8 repelling beads joined by 12 springs

Classical beads a to h move in three dimensions. Each of the springs ab, ad, bc, bf, cd, ce, ch, de, ef, eh, fg, gh has the energy r²/2, and each of the 28 pairs of beads adds −ln r, r being their distance. Springs can cross. Enclose the lowest energy E₀.

Bounds are rounded outwards (lower ones down, upper ones up), the best c down, and energies in other dimensions up. Gaps come from the printed bounds.

For any w > 0, −ln r ≥ m(w) − wr²/2 with m = (1 + ln w)/2, and equality at w = 1/r². Giving each pair a weight w leaves Σ m(w) plus a quadratic form in the positions, with the matrix Ω = L − L(w), where L is the springs' graph Laplacian and L(w) that of the weights. So Ω ⪰ 0 proves E₀ ≥ Σ m(w).

Equal weights. The degrees are 2, 3, 4, 3, 4, 3, 2, 3, and det(λ − L) = λ(λ − 2)(λ − 4)(λ² − 8λ + 14)(λ³ − 10λ² + 28λ − 20). Its lowest nonzero root, 1.09679, must cover the eigenvalue 8w of L(w), so w = 0.137 (rounded down) and E₀ ≥ −13.83.

Paths. There are 12, 13, 3 pairs at graph distances D = 1, 2, 3. Try w = c/D². By Cauchy–Schwarz a pair's r² is at most D times the sum of r² along a shortest path, so it loads each spring there by c/D, shared equally among such paths. The loads, divided by c, are
bf: 1 + 3/2 + 1/3 = 2.8333
bc ef: 1 + 3/2 + (1/3)/3 = 2.6111
ch de: 1 + (5/2)/2 + 1/3 = 2.5833
ab fg: 1 + 2/2 + (4/3)/3 = 2.4444
ad gh: 1 + 2/2 + (2/3)/3 = 2.2222
cd eh: 1 + (3/2)/2 + (2/3)/3 = 1.9722
ce: 1 + 1/2 = 1.5
Loads up to 1 keep Ω ⪰ 0, so c ≈ 0.3529. The unrounded c gives m ≈ −0.0207, −0.7139, −1.1193 and E₀ ≥ −12.89. Testing Ω directly allows c = 0.4555, for −9.32.

Free weights. E is convex in the Gram matrix of the beads, so its minimum in 7 dimensions is easy to find, and its unrounded distances give the best w, here rounded down.
pairs | D | r | w | m
ab fg | 1 | 1.598 | 0.391 | 0.03048
ad gh | 1 | 1.492 | 0.448 | 0.09852
bc ef | 1 | 1.568 | 0.406 | 0.04930
bf | 1 | 1.848 | 0.292 | −0.11550
cd eh | 1 | 1.256 | 0.633 | 0.27136
ce | 1 | 0.902 | 1.22 | 0.59943
ch de | 1 | 1.752 | 0.325 | −0.06197
ac eg | 2 | 2.334 | 0.183 | −0.34913
ae cg | 2 | 2.887 | 0.12 | −0.56013
af bg | 2 | 3.361 | 0.0885 | −0.71238
bd fh | 2 | 1.739 | 0.33 | −0.05433
be cf | 2 | 1.946 | 0.264 | −0.16590
bh df | 2 | 2.847 | 0.123 | −0.54779
dh | 2 | 2.889 | 0.119 | −0.56432
ag | 3 | 4.823 | 0.0429 | −1.07444
ah dg | 3 | 4.008 | 0.0622 | −0.88870
Ω has the diagonal 0.664, 1.106, 0.849, 0.96, 0.849, 1.106, 0.664, 0.96, and exact elimination finds only the positive pivots 0.664, 0.547, 0.467, 0.179, 0.03, 0.01, 0.008. So E₀ ≥ −6.937. Weights of 14 digits (<0.01 s) give −6.907445, and with the best of 150 descents in 3D,
−6.907445 ≤ E₀ ≤ −6.907444.

Relative to the spring energy, which the virial theorem fixes at 14, the gap is 49% with equal weights, 43% with paths, 17% with the best c and under 0.0001% with free weights. The relaxed optimum spans 3 dimensions (numerically), with Σx² = 17.6, 3.55, 0.349 along its principal axes. The best energies found in 1D (−3.9635) and in 2D (−6.8354) obey the same bound.